Three-index conditions on a few orbitals: hypofluorous acid (HOF), (12e, 8o)

The model geometry is Cs, with these bond lengths in Å: O–F 1.40; O–H 0.97. Angle: H–O–F 99°. H is the Coulomb Hamiltonian of 12 electrons in the 8 natural orbitals of a ¹A′ CASSCF/cc-pVDZ solution, with 3 inner orbitals (2 a′, 1 a″) kept full. This finite model is defined by its integrals in double precision, and its lower bounds say nothing about the continuum.

Orbitals (Cs labels; main atomic weights):
1 (a′): F 2p
2 (a′): F 2s
3 (a″): π*(O–F); O 2p 81%, F 2p 19%
4 (a′): on O; O 2s 76%, O 2p 10%
5 (a′): σ(O–H); O 2p 67%, H 1s 28%
6 (a′): σ(O–F); F 2p 56%, O 2p 42%
7 (a′): σ*(O–F); O 2p 51%, F 2p 39%
8 (a′): σ*(O–H); H 1s 60%, O 2p 22%, non-valence 10%

The determinant Φ with occupations |22222200⟩ lies at −174.7439 hartree. E is H's lowest singlet eigenvalue, in millihartree (mEh) from there, and −E will be called the correlation energy. On which orbitals must T1 and T2′ be imposed to mend the DQG lower bound?

Energy bounds are rounded outwards (lower ones down, upper ones up). The gaps and percentages that follow come from the printed numbers.

⟨H⟩ is linear in the one- and two-electron density matrices (the moments), so its minimum under conditions that every state obeys is a lower bound, here certified in interval arithmetic. The minimizing moments are called the optimum. With annihilators a, occupations n = a†a and their total N, ⟨B†B⟩ ≥ 0 for any linear combination B of monomials aa (D), a†a† (Q) or a†a (G). For aaa (T1) or a†aa (T2), the three-electron terms cancel in ⟨B†B + BB†⟩ ≥ 0. T2′ is ⟨B†B + CC†⟩ ≥ 0, where C is of type a†aa and B adds single annihilators to it. The moments are spin-invariant, and obey the sum rules ⟨X(N − 12)⟩ = ⟨XS_z⟩ = 0 for X = 1 or a†a.

Full CI (224 ¹A′ functions) gives a state Ψ with the leading weights |22222200⟩ 0.948, |22222020⟩ 0.036, |22220202⟩ 0.0094, |22221111⟩ 0.0031, |22202220⟩ 0.00079, |22022220⟩ 0.00078 and occupations 2.000, 1.999, 1.998, 1.997, 1.976, 1.923, 0.082, 0.024. Ψ proves E ≤ −87.7621 and is numerically exact, so a lower bound's gap to that is its own slack. DQG gives E ≥ −90.85 in 0.6 s, a gap of 3.0879 mEh, or 3.5% of the correlation energy.

Restricted to k orbitals, T1 and T2′ are matrices with one row for each operator, or k(2k² − k + 1) spin-adapted rows. The DQG optimum, with (uncertified) occupations 1.999, 1.999, 1.997, 1.997, 1.974, 1.921, 0.085, 0.026, violates them by over 10⁻⁵ on 10 of the 28 pairs, 47 of the 56 triples and 69 of the 70 quadruples of orbitals. An eigenvalue is the least value of a condition's mean square over B with coefficients of norm 1. Each line below adds the conditions on one of the most violated sets to DQG, or on all sets of a size at once, as separate matrices.
orbitals | rows | lowest eigenvalue | E ≥ | DQG gap closed
{6,8} | 14 | −0.00099 | −90.83 | 0.6%
{5,7} | 14 | −0.00081 | −90.85 | 0%
{5,6,8} | 48 | −0.0015 | −90.71 | 4.5%
{6,7,8} | 48 | −0.0015 | −90.78 | 2.3%
{5,7,8} | 48 | −0.0014 | −90.65 | 6.5%
{5,6,7,8} | 116 | −0.0046 | −89.405 | 47%
{4,6,7,8} | 116 | −0.0019 | −90.62 | 7.4%
{4,5,6,8} | 116 | −0.0016 | −90.43 | 14%
{4,5,7,8} | 116 | −0.0015 | −90.41 | 14%
all pairs | 392 | – | −90.77 | 2.6%
all triples | 2688 | – | −90.43 | 14%
all quadruples | 8120 | – | −88.995 | 60%

Now grow the best of those quadruples, 5 [σ(O–H)], 6 [σ(O–F)], 7 [σ*(O–F)] and 8 [σ*(O–H)], by adding each time the orbital that exposes the lowest eigenvalue. The DQG optimum violates T1 on the set. Take B₁ = a₇↑a₅↓a₅↑ and B₂ = a₈↑a₆↓a₅↑ (braces are anticommutators).
rounded mean of | Ψ | DQG
{B₁†, B₁} = n₅↑n₅↓n₇↑ + (1−n₅↑)(1−n₅↓)(1−n₇↑) = 1 − n₅↑ − n₅↓ − n₇↑ + n₅↑n₅↓ + n₅↑n₇↑ + n₅↓n₇↑ | 0.0479 | 0.0458
{B₂†, B₂} = n₅↑n₆↓n₈↑ + (1−n₅↑)(1−n₆↓)(1−n₈↑) | 0.0007 | 0.0005
{B₁†, B₂} = [n₅↑ + (1−n₅↑)]a†₅↓a†₇↑a₈↑a₆↓ = a†₅↓a†₇↑a₈↑a₆↓ | 0.0034 | 0.0071
In the last column the cross term's size exceeds the Cauchy–Schwarz limit √(0.0458×0.0005) = 0.0048. For B = B₁ − 5B₂, ⟨B†B + BB†⟩ = 0.0458 + 25×0.0005 − 10×0.0071 = −0.0127, against 0.0314 in Ψ.
The DQG optimum violates T2′ on the set. Take B₁ = a†₅↓a₆↑a₅↑ and B₂ = a†₇↓a₈↑a₅↑.
rounded mean of | Ψ | DQG
{B₁†, B₁} = n₅↑(1−n₅↓)n₆↑ + (1−n₅↑)n₅↓(1−n₆↑) = n₅↓ − n₅↑n₅↓ + n₅↑n₆↑ − n₅↓n₆↑ | 0.0010 | 0.0005
{B₂†, B₂} = n₅↑(1−n₇↓)n₈↑ + (1−n₅↑)n₇↓(1−n₈↑) | 0.0004 | −0.0003
{B₁†, B₂} = [n₅↑ + (1−n₅↑)]a†₆↑a†₇↓a₈↑a₅↓ = a†₆↑a†₇↓a₈↑a₅↓ | −0.0003 | −0.0011
The last column's −0.0003 for B₂ is already impossible, and the cross term makes it worse. For B = B₁ + B₂, ⟨B†B + BB†⟩ = 0.0005 − 0.0003 − 2×0.0011 = −0.0020, against 0.0008 in Ψ. With 116 rows on {5,6,7,8} (0.6 s), E ≥ −89.405: 47% of the DQG gap is closed.

Adding orbital 1, 2, 3 or 4 would expose an eigenvalue of −0.00048, −0.00041, −0.00036 or −0.0015, so 4 [on O] is next. The previous optimum violates T2′ on the enlarged set. Take B₁ = a†₅↓a₈↑a₄↑ and B₂ = a†₄↓a₇↑a₄↑.
rounded mean of | Ψ | optimum
{B₁†, B₁} = n₄↑(1−n₅↓)n₈↑ + (1−n₄↑)n₅↓(1−n₈↑) = n₅↓ − n₄↑n₅↓ + n₄↑n₈↑ − n₅↓n₈↑ | 0.01100 | 0.01086
{B₂†, B₂} = n₄↑(1−n₄↓)n₇↑ + (1−n₄↑)n₄↓(1−n₇↑) | 0.00012 | −0.00002
{B₁†, B₂} = −[n₄↑ + (1−n₄↑)]a†₄↓a†₈↑a₇↑a₅↓ = −a†₄↓a†₈↑a₇↑a₅↓ | 0.00060 | 0.00090
The last column's −0.00002 for B₂ is already impossible, and the cross term makes it worse. For B = B₁ − 8B₂, ⟨B†B + BB†⟩ = 0.01086 − 64×0.00002 − 16×0.00090 = −0.00482, against 0.00908 in Ψ. With 230 rows on {4,5,6,7,8} (0.8 s), E ≥ −88.505: 76% of the DQG gap is closed.

Adding orbital 1, 2 or 3 would expose an eigenvalue of −0.00050, −0.00037 or −0.00024, so 1 [F 2p] is next. With 402 rows on {1,4,5,6,7,8} (1.9 s), E ≥ −88.320: 82% of the DQG gap is closed.

Adding orbital 2 or 3 would expose an eigenvalue of −0.00046 or −0.00019, so 2 [F 2s] is next. The previous optimum violates T2′ on the enlarged set. Take B₁ = a†₂↓a₈↑a₄↑, B₂ = a†₄↓a₈↑a₂↑ and B₃ = a†₂↓a₈↑a₂↑.
rounded mean of | Ψ | optimum
{B₁†, B₁} = (1−n₂↓)n₄↑n₈↑ + n₂↓(1−n₄↑)(1−n₈↑) = n₂↓ − n₂↓n₄↑ − n₂↓n₈↑ + n₄↑n₈↑ | 0.001001 | 0.001056
{B₂†, B₂} = n₂↑(1−n₄↓)n₈↑ + (1−n₂↑)n₄↓(1−n₈↑) | 0.000629 | 0.000567
{B₃†, B₃} = n₂↑(1−n₂↓)n₈↑ + (1−n₂↑)n₂↓(1−n₈↑) | 0.000028 | 0.000041
{B₁†, B₂} = −[n₈↑ + (1−n₈↑)]a†₄↑a†₄↓a₂↓a₂↑ = −a†₄↑a†₄↓a₂↓a₂↑ | −0.000461 | −0.000491
{B₁†, B₃} = [(1−n₂↓)n₈↑ − n₂↓(1−n₈↑)]a†₄↑a₂↑ = −(n₂↓ − n₈↑)a†₄↑a₂↑ | −0.000022 | −0.000068
{B₂†, B₃} = −[n₂↑n₈↑ − (1−n₂↑)(1−n₈↑)]a†₂↓a₄↓ = (1 − n₂↑ − n₈↑)a†₂↓a₄↓ | 0.000077 | 0.000156
For B = B₁ + 3B₂ − 7B₃, the last column gives ⟨B†B + BB†⟩ = 0.001056 + 9×0.000567 + 49×0.000041 − 6×0.000491 + 14×0.000068 − 42×0.000156 = −0.000378, against 0.002342 in Ψ. With 644 rows on {1,2,4,5,6,7,8} (6.9 s), E ≥ −87.998: 92% of the DQG gap is closed.

Orbital 3 [π*(O–F)] comes last. With 968 rows on {1,2,3,4,5,6,7,8} (7.9 s), E ≥ −87.8171: 98% of the DQG gap is closed, and 0.0550 mEh (0.063% of the correlation energy) is left.

Leaving one orbital out loses part of the full gain, from DQG to T1 and T2′ on all orbitals:
orbital | occupation in Ψ | E ≥ | share of the full gain lost
1 [F 2p] | 2.000 | −88.119 | 10%
2 [F 2s] | 1.999 | −88.218 | 13%
3 [π*(O–F)] | 1.998 | −87.998 | 6.0%
4 [on O] | 1.997 | −89.022 | 40%
5 [σ(O–H)] | 1.976 | −90.40 | 85%
6 [σ(O–F)] | 1.923 | −89.94 | 70%
7 [σ*(O–F)] | 0.082 | −90.00 | 72%
8 [σ*(O–H)] | 0.024 | −90.30 | 82%

So 5 of the 8 orbitals, with 24% of the rows, bring 77% of what all 8 gain.